Branching on symmetry in a 2-RDM bound: 5 electrons in 6 orbitals of the radical [B]=C=C

The radical C₂H₂B (SMILES [B]=C=C, with its heavy atoms numbered from the left). It lies in the yz plane. Bond lengths in Å: B–C2 1.36. We keep 5 electrons in 6 localized ROHF/cc-pVDZ orbitals of the doublet, and freeze the other 14. Filled in the mean field: 1 = σ(B–C2), 2 = sp(B). Half filled: 3 = πy(B–C2). Empty: 4 = px(B), 5 = πy*(B–C2), 6 = σ*(B–C2).

H = Σ h_pq E_pq + ½ Σ (pq|rs)(E_pq E_rs − δ_qr E_ps), where E_pq = a_p†a_q + b_p†b_q, and a and b annihilate up and down electrons. Our bounds are for this finite model, defined by these rounded integrals, with h_pq = h_qp, (pq|rs) = (qp|rs) = (rs|pq) and all others zero. All energies are in millihartree.
h11 = −2739, h22 = −1786, h33 = −1944, h44 = −1758, h55 = −1706, h66 = −1417, h12 = −37, h16 = 33, h26 = −101, h35 = −47
(11|11) = 731, (11|22) = 346, (11|33) = 514, (11|44) = 426, (11|55) = 453, (11|66) = 611, (22|22) = 497, (22|33) = 286, (22|44) = 435, (22|55) = 409, (22|66) = 394, (33|33) = 472, (33|44) = 334, (33|55) = 392, (33|66) = 455, (44|44) = 474, (44|55) = 411, (44|66) = 438, (55|55) = 449, (55|66) = 454, (66|66) = 569
(12|12) = 8, (13|13) = 72, (14|14) = 21, (15|15) = 19, (16|16) = 116, (23|23) = 11, (24|24) = 74, (25|25) = 65, (26|26) = 37, (34|34) = 7, (35|35) = 87, (36|36) = 25, (45|45) = 20, (46|46) = 34, (56|56) = 36
(11|12) = −29, (11|16) = −73, (11|26) = 63, (11|35) = −38, (22|12) = 6, (22|16) = 52, (22|26) = −42, (22|35) = 73, (33|12) = −17, (33|16) = −68, (33|26) = 45, (33|35) = −68, (44|12) = 10, (44|16) = 48, (44|26) = 8, (44|35) = 50, (55|12) = 2, (55|16) = 12, (55|26) = 16, (55|35) = 26, (66|12) = −18, (66|16) = −40, (66|26) = 34, (66|35) = −12
(12|16) = 23, (12|35) = 17, (13|15) = −2, (13|23) = 5, (13|25) = 28, (13|36) = −12, (13|56) = 42, (14|24) = 24, (14|46) = 23, (15|23) = 10, (15|25) = 15, (15|36) = 21, (15|56) = 8, (16|26) = −19, (16|35) = 76, (23|25) = 25, (23|36) = 10, (23|56) = 8, (24|46) = 27, (25|36) = 11, (25|56) = 25, (26|35) = −15, (34|45) = 9, (36|56) = 2

We want a narrow window on the energy E of the lowest doublet. Does symmetry help more than further positivity conditions? The variational 2-RDM (two-electron reduced density matrix) lower bound, or bootstrap, is a semidefinite program. Its unknowns are the one- and two-body moments (expectation values), and it minimizes ⟨H⟩ under conditions that the true state meets. The moments that it finds, the minimizer, need not be those of any state. They can be taken real, and averaged over spin rotations and the changes of orbitals' signs that leave H unchanged. For an open shell, averaging over rotations makes the program smaller but the bound weaker. We start with the sum rules ⟨N⟩ = 5, ⟨E_pq N⟩ = 5⟨E_pq⟩ and ⟨S²⟩ = ¾, and with ⟨O†O⟩ ≥ 0 for every O that removes two electrons (the P condition), adds two (Q) or moves one (G). Our plan from the start is to branch on a symmetry. In the first step we compare that with some cheap conditions, and then we set a target for the gap. At each later step we try further conditions, going on to larger ones, up to a limit, if none gains much. We shortlist them by their results, and from that list keep the cheapest that meets the target, or else the cheapest that gains at least two thirds as much as the best.

For orbital 1, say, α1 = a1†a1, β1 = b1†b1, α1′ = 1 − α1, n1 = E11, m1 = 2 − n1, q1 = n1 − 1, S1 is its spin, and z1, s1 and d1 project on zero, single and double occupation. A configuration lists the number of electrons in each orbital. The upper bound comes from a trial state, here the lowest doublet eigenvector, at −6937.882. Its main configurations, with their weights rounded down, are 212000 77.3%, 211010 16.3%, 122000 3.5%, 210020 0.86%, 112001 0.44%, 202001 0.29%. Numbers are computed in floating point unless they are called proved. Proved bounds are rounded outwards. Unproved energies and gains can be off by 1 in their last digit, as we round them so that they add up. Working uses the printed numbers, an expectation value given without working uses the unrounded moments, and a 0 may be a small number rounded.

Step 1. P, Q and G give −6952.300, which leaves a gap of 14.418. We show a few of the moments, rounded, in units of 10⁻³. We mostly pick ones that differ a lot from the trial state's, or that a test below depends on.
moment | meaning | trial state | minimizer
m3 | holes in πy(B–C2) | 191 | 318
n5 | electrons in πy*(B–C2) | 190 | 172
q2 | excess electrons in sp(B) | 33 | 153
s2 | sp(B) singly occupied | 956 | 826
m3n4 | holes in πy(B–C2) times electrons in px(B) | 1 | 52
E61² | a pair from σ(B–C2) to σ*(B–C2) | −82 | −133
E61E53 | electrons from σ(B–C2) to σ*(B–C2) and from πy(B–C2) to πy*(B–C2) | −97 | −128
Against the trial state, the minimizer changes the terms of H that move no electrons by −7.66. Among the others, it saves most on moving a pair from σ(B–C2) to σ*(B–C2) (−5.83), then two electrons from σ(B–C2) and πy(B–C2) to πy*(B–C2) and σ*(B–C2) (−5.40), then a pair from sp(B) to px(B) (−5.20).

To find the numbered tests, we scan thousands of simple inequalities at the minimizer, and pick a few that it breaks, favouring short ones with a large estimated gain.

(1) An odd number of electrons in px(B) and πy*(B–C2) leaves a net spin. With Y = 2 m3 − n4 − n5 − 1 and T = S4 − S5, Y + 2Tz is odd, so its square is at least 1, and averaging over rotations gives 3Y² + 4T² ≥ 3.
⟨Y²⟩ = ⟨1 + 3 n4 + 3 n5 + 8 z3 + 2 d4 + 2 d5 − 4 m3n4 − 4 m3n5 + 2 n4n5⟩ = 1000 + 3(29) + 3(172) + 8(12) + 2(14) + 2(23) − 4(52) − 4(215) + 2(30) = 765
⟨T²⟩ = ⟨¾ s4 + ¾ s5 − 2 S4·S5⟩ = ¾(1) + ¾(126) − 2(0) ≈ 95
⟨3Y² + 4T² − 3⟩ = 3(765) + 4(95) − 3000 = −325, which is impossible. The trial state gives 65.

Erdahl's T1 condition is ⟨O†O + OO†⟩ ≥ 0 for any sum O of products of three annihilators. The three-body terms cancel. T2 is like T1, but for products of a creator followed by two annihilators. T2′ extends T2 by letting each of its two squares add its own single annihilators, on any of the same orbitals, to O. Braces limit O to some orbitals. Three sets in braces give the orbitals for each of O's three factors. Doublet or quartet limits O to that spin.
A condition's cost is its number of Lagrange multipliers: one for an equation or inequality, and r(r + 1)/2 for each spin block with r rows, which makes 2034 for P, Q and G. Its least eigenvalue is that of its matrix at the current minimizer, in the moments' units, with a row for each distinct product of operators. Its gain is the rise in the bound when we add it and solve again.
To search for good orbitals for a type of condition, we estimate the gains of many choices, solve with up to three of the most promising, and list the best. Other candidates may just take the orbitals of a numbered test. In all we solve with 11 conditions, and list 5.
condition | cost | least eigenvalue | gain
(1) for every choice of orbitals | 60 | – | 0.932
T2 on {3,5,6}†{6}{1,2,3,6} | 276 | −3.7 | 0.753
T2′ on {1,5,6}†{3}{3,5,6} | 297 | −4.8 | 0.579
quartet T2 on {2,3,5,6} | 300 | −14 | 2.587
T1 on {2,3}{1,3,5}{3,5,6} | 345 | −19 | 2.699

Now consider symmetry. Every term of H changes the number of electrons in {4}, {3,5} or {1,2,6} by an even amount, so an eigenstate can be taken to have a definite parity there, which is that of the number of singly occupied orbitals.
{4} is even in the trial state, which requires −s4 = 0. The minimizer has ⟨−s4⟩ = −1, which shows that it mixes in the other parity.
{3,5} is even in the trial state, which requires −s3 + s5 = 0. The minimizer has ⟨−s3 + s5⟩ = −293 + 126 = −167, which shows that it mixes in the other parity.
{1,2,6} is odd in the trial state, which requires four inequalities. The minimizer does worst on −1 + s1 + s2 + s6 ≥ 0, with ⟨−1 + s1 + s2 + s6⟩ = −1000 + 40 + 826 + 9 = −125, which shows that it mixes in the other parity.

We can ask that a few orbitals have a positive reduced density matrix, with only the electron numbers and spins that the other orbitals can complete. Its higher moments are new unknowns, shared with any other condition on those orbitals.
We can add the density matrix of such a set with both parities, or branch: solve once with only its even states and once with only its odd ones, and take the lower of the two bounds.
orbitals | both parities | even | odd | gain
{4} | −6952.300 | −6952.222 | −6814.192 | 0.078
{3,5} | −6951.789 | −6947.904 | −6926.499 | 4.396
{1,2,6} | −6950.079 | −6924.478 | −6946.896 | 5.404
As planned, we branch. Going by the table, we pick {1,2,6}, which gains more than the best of the conditions above, though we put a low cap on their cost. The density matrix with both parities already gives 2.221 of that gain. Adding all of T1 instead would gain 7.061 at a cost of 2695. The even branch is already above the trial state, so only the odd one needs more work, and its gap is 9.014. We set a target of 1. From now on, a density matrix keeps only the states that can occur in that branch.

Step 2. The unit is now 10⁻⁴.
moment | meaning | trial state | minimizer
n4 | electrons in px(B) | 47 | 178
m3n4 | holes in πy(B–C2) times electrons in px(B) | 13 | 191
m3n5 | holes in πy(B–C2) times electrons in πy*(B–C2) | 2097 | 2341
S2·S4 | spin correlation of sp(B) and px(B) | 0 | 27
E51E63 | electrons from σ(B–C2) to πy*(B–C2) and from πy(B–C2) to σ*(B–C2) | −97 | −381

(2) While px(B) holds one electron, the other orbitals have spin 0 or 1, to make ½ in all. Then S4·S = ½(S² + S4² − (S − S4)²) is ¾ or −¼. So S4·S ≤ ¾ s4.
⟨S4·S⟩ = ⟨¾ s4 + S1·S4 + S2·S4 + S3·S4 + S4·S5 + S4·S6⟩ = ¾(27) + (−5) + 27 + 24 + 7 + 3 ≈ 76
⟨¾ s4 − S4·S⟩ = ¾(27) − 76 ≈ −56, which is impossible. The trial state gives 0.

(3) X = m3 − n5, or 2 less the electrons in πy(B–C2) and πy*(B–C2), takes integer values, so X² ≥ X.
⟨X⟩ = ⟨m3 − n5⟩ = 2076 − 1959 = 117
⟨X²⟩ = ⟨m3 + n5 + 2 z3 + 2 d5 − 2 m3n5⟩ = 2076 + 1959 + 2(160) + 2(193) − 2(2341) = 59
⟨½X(X − 1)⟩ = ½(59) − ½(117) = −29, which is impossible. The trial state gives 15.5.

(4) The spin of sp(B) can couple to px(B) only while that holds one electron, and S2·S4 is −¾ in a singlet and ¼ in a triplet. So S2·S4 ≤ ¼ s4.
⟨¼ s4 − S2·S4⟩ = ¼(27) − 27 = −20.25, which is impossible. The trial state gives 0.

A density matrix has a row for each allowed state. Higher moments are chosen to make the least eigenvalue as large as possible, even where kept conditions share them.
We solve with 17 conditions, and list 12.
condition | cost | least eigenvalue | gain
(2) alone | 1 | – | 0.122
(2) for every choice of orbitals | 6 | – | 0.122
density matrix of {3,5} | 15 | −8.5 | 0.120
(3) for every choice of orbitals | 15 | – | 0.093
density matrix of {2,4} | 15 | −10 | 0.194
(4) for every choice of orbitals | 30 | – | 0.229
T1 on {2,3,5} | 37 | −77 | 0.326
quartet T1 | 210 | −9.9 | 0.069
T2 on {3,5,6}†{2}{2,3,5,6} | 276 | −101 | 1.044
density matrices of {2,3,4}, {2,3,5} and {2,4,6} | 299 | −9.9 | 2.162
quartet T2 on {2,3,5,6} | 300 | −78 | 0.702
T1 on {2,3}{1,3,5}{3,5,6} | 345 | −88 | 1.027
We keep the density matrices of {2,3,4}, {2,3,5} and {2,4,6}, and the gap falls to 6.852.

Step 3.
moment | meaning | trial state | minimizer
n4 | electrons in px(B) | 47 | 131
m1n6 | holes in σ(B–C2) times electrons in σ*(B–C2) | 162 | 243
S2·S3 | spin correlation of sp(B) and πy(B–C2) | −494 | −581
S5·S6 | spin correlation of πy*(B–C2) and σ*(B–C2) | −20 | −47
E61² | a pair from σ(B–C2) to σ*(B–C2) | −823 | −1072

(5) This tests the amplitude for moving an electron from sp(B) to σ*(B–C2) with the T2 operators u = b5†a1a6, v = b6†a5a6, w = b2†a5a6 and x = b5†a1a2, writing (u,v) for ⟨u†v + vu†⟩.
(u,u) = ⟨α1β5′α6 + α1′β5α6′⟩ = ⟨½ n6 + ¼ m1n5 − ¼ m1n6 − ¼ n5n6 + ⅓ S1·S5 + ⅓ S1·S6 + ⅓ S5·S6⟩ = 8
(v,v) = ⟨α5α6β6′ + α5′α6′β6⟩ = ⟨½ n6 − d6 + ⅔ S5·S6⟩ = 22
(w,w) = ⟨β2′α5α6 + β2α5′α6′⟩ = ⟨½ + ½ q2 − ¼ n5 − ¼ n6 − ¼ q2n5 − ¼ q2n6 + ¼ n5n6 + ⅓ S2·S5 + ⅓ S2·S6 + ⅓ S5·S6⟩ = 4766
(x,x) = ⟨α1α2β5′ + α1′α2′β5⟩ = ⟨½ − ¼ m1 + ½ q2 − ¼ n5 − ¼ m1q2 + ¼ m1n5 − ¼ q2n5 + ⅓ S1·S2 + ⅓ S1·S5 + ⅓ S2·S5⟩ = 4591
(u,v) = ⟨−a5†b5†b6a1⟩ = ⟨−½ E51E56⟩ = 17
(u,w) = ⟨−a5†b5†b2a1⟩ = ⟨−½ E51E52⟩ = 77
(u,x) = ⟨a6†a2 − a6†a2α1′ − a6†a2β5⟩ = ⟨½ E62 − ⅙ E62m1 − ⅓ E62n5 − ⅙ E61E12 − ⅙ E52E65⟩ = −255
(v,w) = ⟨b6†b2 − b6†b2α5 − b6†b2α6⟩ = ⟨½ E62 − ½ E62n6 − ⅓ E62n5 − ⅙ E52E65⟩ = −210
(v,x) = 0
(w,x) = 0
For O = 19u − 12v − w + x, (O,O) = 361(8) + 144(22) + 4766 + 4591 − 456(17) − 38(77) + 38(−255) + 24(−210) − 24(0) − 2(0) = −9995, which is impossible. The trial state gives 5986. Mixing in 9995/15981 ≈ 63% of the trial state would repair it, so alone it can close at most that much of the gap.

We solve with 34 conditions, and list 12. From a long list like this one we also drop some at random, but never the best of all.
condition | cost | least eigenvalue | gain
(5) alone | 1 | – | 0.271
T1 on {6}{1,2}{3,5} | 46 | −11 | 0.153
quartet T1 on {1,2,3,5,6} | 55 | −11 | 0.201
quartet T1 | 210 | −11 | 0.256
T1 on {1,2,4,6} | 220 | −11 | 0.185
density matrix of {1,2,3,6} | 232 | −2.5 | 3.145
quartet T2 on {1,2,5,6} | 300 | −24 | 0.515
T2′ on {1,2,3,5,6}†{1,3}{1,3} | 480 | −20 | 1.034
T2′ on {1,5,6} | 606 | −5.8 | 0.019
T1 on {1,2,6}{1,3,5,6}{2,3,5,6} | 796 | −36 | 1.504
T1 on {1,2,3,5,6} | 875 | −36 | 1.531
T2 on {1,2,3,5,6}†{1,6}{1,2,3,6} | 2155 | −29 | 1.655
The last addition has raised the gain of quartet T1 from 0.069 to 0.256. We keep the density matrix of {1,2,3,6}, and the gap falls to 3.707.

Step 4.
moment | meaning | trial state | minimizer
d4 | px(B) doubly occupied | 24 | 48
n4 | electrons in px(B) | 47 | 113
m3n4 | holes in πy(B–C2) times electrons in px(B) | 13 | 90
S4·S5 | spin correlation of px(B) and πy*(B–C2) | 0 | 8
E51E63 | electrons from σ(B–C2) to πy*(B–C2) and from πy(B–C2) to σ*(B–C2) | −97 | −231
Against the trial state, the minimizer changes the terms of H that move no electrons by +5.20. Among the others, it saves most on moving two electrons from σ(B–C2) and πy(B–C2) to πy*(B–C2) and σ*(B–C2) (−1.70), then a pair from πy(B–C2) to πy*(B–C2) (−1.38), then a pair from σ(B–C2) to σ*(B–C2) (−1.02).

(6) This tests the amplitude for moving an electron from πy(B–C2) to πy*(B–C2) with the T2 operators u = b4†a4b5, v = b4†b3a4, w = α4a5 and x = β4a5.
(u,u) = ⟨α4β4′β5 + α4′β4β5′⟩ = ⟨½ n4 − d4 − ⅔ S4·S5⟩ = ½(113) − 48 − ⅔(8) ≈ 3.2
(v,v) = ⟨β3α4β4′ + β3′α4′β4⟩ = ⟨½ n4 − d4 − ⅔ S3·S4⟩ = ½(113) − 48 − ⅔(4) ≈ 5.8
(w,w) = ⟨α4α5 + α4α5′⟩ = ⟨½ n4⟩ = ½(113) = 56.5
(x,x) = ⟨β4α5 + β4α5′⟩ = ⟨½ n4⟩ = ½(113) = 56.5
(u,v) = ⟨−b5†b3α4 + b5†b3β4⟩ = ⟨−⅙ E53n4 − ⅓ E43E54⟩ = −⅙(5) − ⅓(−16) = 4.5
(u,w) = ⟨a4†b5†b4a5⟩ = ⟨−⅔ S4·S5⟩ = −⅔(8) ≈ −5.3
(u,x) = ⟨−a4†b5†b4a5⟩ = ⟨⅔ S4·S5⟩ = ⅔(8) ≈ 5.3
(v,w) = ⟨−a5†b4†b3a4⟩ = ⟨−⅙ E53n4 − ⅓ E43E54⟩ = −⅙(5) − ⅓(−16) = 4.5
(v,x) = ⟨a5†b4†b3a4⟩ = ⟨⅙ E53n4 + ⅓ E43E54⟩ = ⅙(5) + ⅓(−16) = −4.5
(w,x) = ⟨α4β4⟩ = ⟨d4⟩ = 48
For O = 4u − 3v + 2w − 2x, (O,O) = 16(3.2) + 9(5.8) + 4(56.5) + 4(56.5) − 24(4.5) + 16(−5.3) − 16(5.3) − 12(4.5) + 12(−4.5) − 8(48) ≈ −214, which is impossible. The trial state gives 0.

A triangle inequality says that the probabilities of an occupation pattern on three spin orbitals and of its opposite have a nonnegative sum.
We solve with 12 conditions, and list 9.
condition | cost | least eigenvalue | gain
(6) with any coefficients | 10 | −7.0 | 0.023
density matrix of {3,4,5} | 55 | −6.8 | 0.334
quartet T1 | 210 | −4.9 | 0.017
all triangle inequalities | 440 | 2.8 | 0.000
T1 on {1,3,5}{2,5,6}{1,2,3,5} | 616 | −35 | 0.565
T1 on {1,2,3,5,6} | 875 | −39 | 0.741
T2 on {1,2,3,5,6}†{1,6}{1,2,3,6} | 2155 | −11 | 0.134
all of T1 | 2695 | −44 | 1.116
T2 on {2,3,5,6}†{1,2,3,5}{1,2,3,6} | 5098 | −52 | 0.967
The last addition has cut the gain of T2 on {1,2,3,5,6}†{1,6}{1,2,3,6} from 1.655 to 0.134. We keep all of T1, and the gap falls to 2.591.

Step 5.
moment | meaning | trial state | minimizer
n4 | electrons in px(B) | 47 | 101
m3n4 | holes in πy(B–C2) times electrons in px(B) | 13 | 97
n4n5 | electrons in px(B) times electrons in πy*(B–C2) | 5 | 43
E51E63 | electrons from σ(B–C2) to πy*(B–C2) and from πy(B–C2) to σ*(B–C2) | −97 | −214
E52E63 | electrons from sp(B) to πy*(B–C2) and from πy(B–C2) to σ*(B–C2) | −42 | −233

We solve with 8 conditions, and list 6.
condition | cost | least eigenvalue | gain
quartet T1 | 210 | 2.3 | 0.000
quartet T2 on {1,2,3,5,6} | 1275 | −6.9 | 0.224
density matrices of {1,2,3,5} and {2,3,5,6} | 1354 | −0.79 | 1.205
quartet T2 | 4095 | −7.1 | 0.232
T2 on {2,3,5,6}†{1,2,3,5}{1,2,3,6} | 5098 | −12 | 0.259
all of T2 | 27531 | −20 | 1.081
We keep the density matrices of {1,2,3,5} and {2,3,5,6}, and the gap falls to 1.386.

Step 6.
moment | meaning | trial state | minimizer
d4 | px(B) doubly occupied | 24 | 34
n4 | electrons in px(B) | 47 | 73
m3n4 | holes in πy(B–C2) times electrons in px(B) | 13 | 60
S4·S5 | spin correlation of px(B) and πy*(B–C2) | 0 | 5
E61E53 | electrons from σ(B–C2) to σ*(B–C2) and from πy(B–C2) to πy*(B–C2) | −965 | −1038

(7) W = S1·S4 − 3 S4·S5 vanishes unless px(B) has an unpaired electron. If only orbital 1 has one too, W ≥ −¾, and if only 5 has, W ≥ −¾. If both have, W is −½ in the quartet and ½ ± ½√13 in the doublets. So, rounding down, W ≥ −(11/8) s4.
⟨(11/8) s4 + S1·S4 − 3 S4·S5⟩ = (11/8)(5) + (−4) − 3(5) ≈ −12.1, which is impossible. The trial state gives 0.

condition | cost | least eigenvalue | gain
(7) alone | 1 | – | 0.009
density matrix of {1,4,5} | 99 | −0.49 | 0.009
all triangle inequalities | 440 | −0.79 | 0.001
all of T2 | 27531 | −7.5 | 0.382
We keep all of T2, and the gap falls to 1.004.

We stop here, as the conditions have grown too costly.

The bound falls short of the target. Without branching, the same additions and the density matrix of {1,2,6} with both parities would leave 1.301. For comparison, the odd branch would leave 4.841 with all of T1 at a cost of 2695, or 0.382 with all of T2′ at a cost of 30201.

For the member of the multiplet with Sz = S, which S₊ annihilates, instead of the average over rotations, P, Q and G alone would cost 5772 and leave an energy gap of 5.625.

For the conditions that we kept, the Lagrange multipliers write H as a constant plus terms with nonnegative expectation values (a sum-of-squares certificate, too long to print). Rounding them and the trial state, checking in exact arithmetic and rounding the result outwards proves that the even branch is at least −6924.479, and that −6938.886 ≤ E ≤ −6937.881.
Evaluating the certificate in the trial state shows where the remaining gap is, rounded so as to add up: 0.047 in P, 0.081 in Q, 0.226 in G, 0.026 in the density matrices of {2,3,4}, {2,3,5} and {2,4,6}, 0.045 in the density matrix of {1,2,3,6}, 0.079 in the density matrices of {1,2,3,5} and {2,3,5,6} and 0.500 in all of T2. The other conditions have under 0.001 each.